Matching powers in a factorization for a sech-type well on the line

(a) A particle on the line has H = −d²/dx² + V with V = −(15/4) sech²x − 8 sech⁴x − sech⁶x (ħ²/2m = 1). E₀ is its lowest energy. Choose the factorization so as to cancel as much of V as possible. Does it give E₀ exactly?
(b) As in (a), with V = −3 sech²x − 8 sech⁴x − sech⁶x.

Bounds are rounded outwards (lower ones down, upper ones up). Gaps and percentages come from the rounded numbers as printed.

(a) The ground state has no node, so work among even states. Put y = sech²x ∈ (0, 1], so that y′ = −2y tanh x, tanh²x = 1 − y and V = −15y/4 − 8y² − y³.

For real W(x), integrating ‖ψ′ + Wψ‖² by parts gives H = A†A + U, with A = d/dx + W and U = V + W′ − W². As A†A ≥ 0, E₀ ≥ inf U, and a number lies under U if the difference can be written with no negative term. Take W = (b + ay) tanh x, and cancel the coefficients in U of
  y³: a² − 1 = 0, take a = 1
  y²: −a² + 2ab + 3a − 8 = 2b − 6 = 0, so b = 3

With W = (3 + y) tanh x,
  W′ = y + 3y² and W² = 9 − 3y − 5y² − y³
  U = y/4 − 9
  U + 9 = y/4 ≥ 0
so E₀ ≥ −9, though not with equality, as U isn't constant.

It pays to cancel less. For W = (59/20 + y) tanh x,
  W′ = 19y/20 + 3y² and W² = 3481/400 − 1121y/400 − 49y²/10 − y³
  U = −3481/400 + y/400 − y²/10
  U + 44/5 = 39/400 + y/400 − y²/10 = (1 − y)(39/400 + y/10) ≥ 0
so E₀ ≥ −44/5 = −8.8.

Upper bound. The mean energy of any trial state is at least E₀. The state ψ = (sech x)^a has ⟨yⁿ⁺¹⟩/⟨yⁿ⟩ = 2(a + n)/(2a + 2n + 1), and kinetic energy a²/(2a + 1). So ⟨H⟩ = a²/(2a + 1) − 15a/(2(2a + 1)) − 32a(a + 1)/((2a + 1)(2a + 3)) − 8a(a + 1)(a + 2)/((2a + 1)(2a + 3)(2a + 5)), which has a minimum near a = 3.69, and a = 15/4 gives E₀ ≤ 225/136 − 225/68 − 760/119 − 437/595 = −41771/4760 < −8.77542.

A more flexible state does better. Take ψ = (1 + 2y)φ with φ = (sech x)^(5/2), so that ψ′/φ = (−5/2 − 9y) tanh x. Averaging over the normalized φ², ⟨yⁿ⁺¹⟩/⟨yⁿ⟩ = (2n + 5)/(2(n + 3)), so ⟨y⟩ = 5/6, ⟨y²⟩ = 35/48, ⟨y³⟩ = 21/32, ⟨y⁴⟩ = 77/128 and ⟨y⁵⟩ = 143/256. Then
  norm = ⟨1 + 4y + 4y²⟩ = 1 + 10/3 + 35/12 = 29/4
  kinetic = ⟨25/4 + 155y/4 + 36y² − 81y³⟩ = 25/4 + 775/24 + 105/4 − 1701/32 = 1117/96
  potential = ⟨−15y/4 − 23y² − 48y³ − 36y⁴ − 4y⁵⟩ = −25/8 − 805/48 − 63/2 − 693/32 − 143/64 = −14455/192
and E₀ ≤ (1117/96 − 14455/192)/(29/4) = −12221/1392 < −8.77945.

So −8.80000 ≤ E₀ ≤ −8.77945, a gap of 0.52% of the zero-point energy (3.97). Numerically (uncertified) E₀ ≈ −8.779847. On the same scale the lower bounds −9.00000 and −8.80000 miss it by 5.5% and 0.51%, and the upper bounds −8.77542 and −8.77945 by 0.11% and 0.010%.

(b) Put y = sech²x ∈ (0, 1], so that y′ = −2y tanh x, tanh²x = 1 − y and V = −3y − 8y² − y³.

Take W = (b + ay) tanh x, and cancel the coefficients in U of
  y³: a² − 1 = 0, take a = 1
  y²: −a² + 2ab + 3a − 8 = 2b − 6 = 0, so b = 3

With W = (3 + y) tanh x,
  W′ = y + 3y² and W² = 9 − 3y − 5y² − y³
  U = y − 9
  U + 9 = y ≥ 0
so E₀ ≥ −9, though not with equality, as U isn't constant.

It pays to cancel less. For W = (11/4 + 9y/8) tanh x,
  W′ = y/2 + 27y²/8 and W² = 121/16 − 11y/8 − 315y²/64 − 81y³/64
  U = −121/16 − 9y/8 + 19y²/64 + 17y³/64
  U + 163/20 = 47/80 − 9y/8 + 19y²/64 + 17y³/64 = (y − 4/5)²(3101/8640 + 17y/64) + (49/135)(y − 139/140)² ≥ 0
so E₀ ≥ −163/20 = −8.15.

Upper bound. The state ψ = (sech x)^a has ⟨yⁿ⁺¹⟩/⟨yⁿ⟩ = 2(a + n)/(2a + 2n + 1), and kinetic energy a²/(2a + 1). So ⟨H⟩ = a²/(2a + 1) − 6a/(2a + 1) − 32a(a + 1)/((2a + 1)(2a + 3)) − 8a(a + 1)(a + 2)/((2a + 1)(2a + 3)(2a + 5)), which has a minimum near a = 3.59, and a = 7/2 gives E₀ ≤ 49/32 − 21/8 − 63/10 − 231/320 = −2597/320 < −8.11562.

A more flexible state does better. Take ψ = (1 + 5y/3)φ with φ = (sech x)^(5/2), so that ψ′/φ = (−5/2 − 15y/2) tanh x. Averaging over the normalized φ², ⟨yⁿ⁺¹⟩/⟨yⁿ⟩ = (2n + 5)/(2(n + 3)), so ⟨y⟩ = 5/6, ⟨y²⟩ = 35/48, ⟨y³⟩ = 21/32, ⟨y⁴⟩ = 77/128 and ⟨y⁵⟩ = 143/256. Then
  norm = ⟨1 + 10y/3 + 25y²/9⟩ = 1 + 25/9 + 875/432 = 2507/432
  kinetic = ⟨25/4 + 125y/4 + 75y²/4 − 225y³/4⟩ = 25/4 + 625/24 + 875/64 − 4725/128 = 3475/384
  potential = ⟨−3y − 18y² − 36y³ − 230y⁴/9 − 25y⁵/9⟩ = −5/2 − 105/8 − 189/8 − 8855/576 − 3575/2304 = −129427/2304
and E₀ ≤ (3475/384 − 129427/2304)/(2507/432) < −8.12053.

So −8.15000 ≤ E₀ ≤ −8.12053, a gap of 0.76% of the zero-point energy (3.88). Numerically (uncertified) E₀ ≈ −8.120880. On the same scale the lower bounds −9.00000 and −8.15000 miss it by 23% and 0.75%, and the upper bounds −8.11562 and −8.12053 by 0.14% and 0.0090%.